Five electrons on a sphere

Five electrons move on a continuous sphere of radius R = 0.2 bohr. In units of R and ħ²/mR², and with angular momenta l, H = Σ½lᵢ² + ΣV over ten pairs, with V = 0.2/r along the chord r. E is the lowest level of symmetry ⁴S°.

Bounds are rounded outwards (lower ones down, upper ones up); a tiny safety margin can shift even round values. Gaps come from the printed numbers.

Shells l = 0, 1, 2, 3, … have energies 0, 1, 3, 6, … This symmetry first occurs in the configuration s²p³, and has 1, 1, 1, 2, 3, 4, 1, … multiplets at kinetic energies 3, 6, 7, 9, 10, 11, 12, … So r ≤ 2 gives E ≥ 3 + 10 × 0.1 = 4.

In Legendre polynomials 1/r = ΣPₖ and r = 4/3 − (4/5)P₁ − (4/21)P₂ − … By exchange symmetry and angular momentum J, that state and the first of some other symmetries have these numbers of pairs.
pair | J | ⟨1/r⟩ = ⟨P₀⟩ + ⟨P₁⟩ + … | ⟨r⟩ | ⁴S° | ²P° | ²D° | ²Sᵉ
s², symmetric | 0 | 1 | 4/3 | 1 | 1 | 1 | 0
sp, antisymmetric | 1 | 1 − 1/3 = 2/3 | 8/5 | 9/2 | 9/2 | 9/2 | 3
sp, symmetric | 1 | 1 + 1/3 = 4/3 | 16/15 | 3/2 | 3/2 | 3/2 | 1
p², antisymmetric | 1 | 1 + 0 − 1/5 = 4/5 | 48/35 | 3 | 3/2 | 3/2 | 3
p², symmetric | 0 | 1 + 0 + 2/5 = 7/5 | 44/35 | 0 | 2/3 | 0 | 4/3
p², symmetric | 2 | 1 + 0 + 1/25 = 26/25 | 232/175 | 0 | 5/6 | 3/2 | 5/3
For ⁴S°, first order is 3 + 0.2 × (1.0000 + 3.0000 + 2.0000 + 2.4000), so E ≤ 4.681. Bazley's V ≥ Π(ΠV⁻¹Π)⁻¹Π, with Π projecting on this configuration, puts 1/⟨r⟩ for ⟨1/r⟩, giving 3 + 0.2 × (0.7500 + 2.8125 + 1.4063 + 2.1875) ≈ 4.431. The untouched levels start at 6, so E ≥ 4.431.

Projecting V + c on all products under a kinetic cut leaves the others above cut − 10c. For example 1/(V + 1.6) ≈ 0.561 − 0.0498P₁ − 0.0408P₂ − 0.0345P₃ − … Against Rayleigh–Ritz there, relative to the Coulomb shift 1.67:
cut | multiplets | c | lower | upper | gap | time
7 | 2 | 0.2 | 4.567 | 4.672 | 6.3% | 40 ms
10 | 5 | 0.5 | 4.604 | 4.669 | 3.9% | 90 ms
13 | 13 | 0.8 | 4.621 | 4.666 | 2.7% | 0.21 s
16 | 28 | 1.1 | 4.628 | 4.666 | 2.3% | 0.47 s
21 | 69 | 1.6 | 4.636 | 4.665 | 1.7% | 2.6 s
At the last cut c = 0 would give 4.608. Altogether 4.636 ≤ E ≤ 4.665. In the trial state's main configurations, the projected (and trial) state has weight 0.997 (0.996) in s²p³ and 0.002 (0.003) in sp³d, and its pairs average P₁ ≈ −0.110 (−0.111), P₂ ≈ −0.063 (−0.064) and P₃ ≈ 5×10⁻⁵ (−0.0005).

The same method encloses those other symmetries' lowest levels.
symmetry | first in | first order | lowest level | against E
²P° | s²p³ | 3 + 0.2 × (1.0000 + 3.0000 + 2.0000 + 1.2000 + 0.9333 + 0.8667) ≈ 4.800 | [4.718, 4.778] | 0.053 to 0.142 above
²D° | s²p³ | 3 + 0.2 × (1.0000 + 3.0000 + 2.0000 + 1.2000 + 1.5600) ≈ 4.752 | [4.684, 4.733] | 0.019 to 0.097 above
²Sᵉ | sp⁴ | 4 + 0.2 × (2.0000 + 1.3333 + 2.4000 + 1.8667 + 1.7333) ≈ 5.867 | [5.770, 5.840] | 1.105 to 1.204 above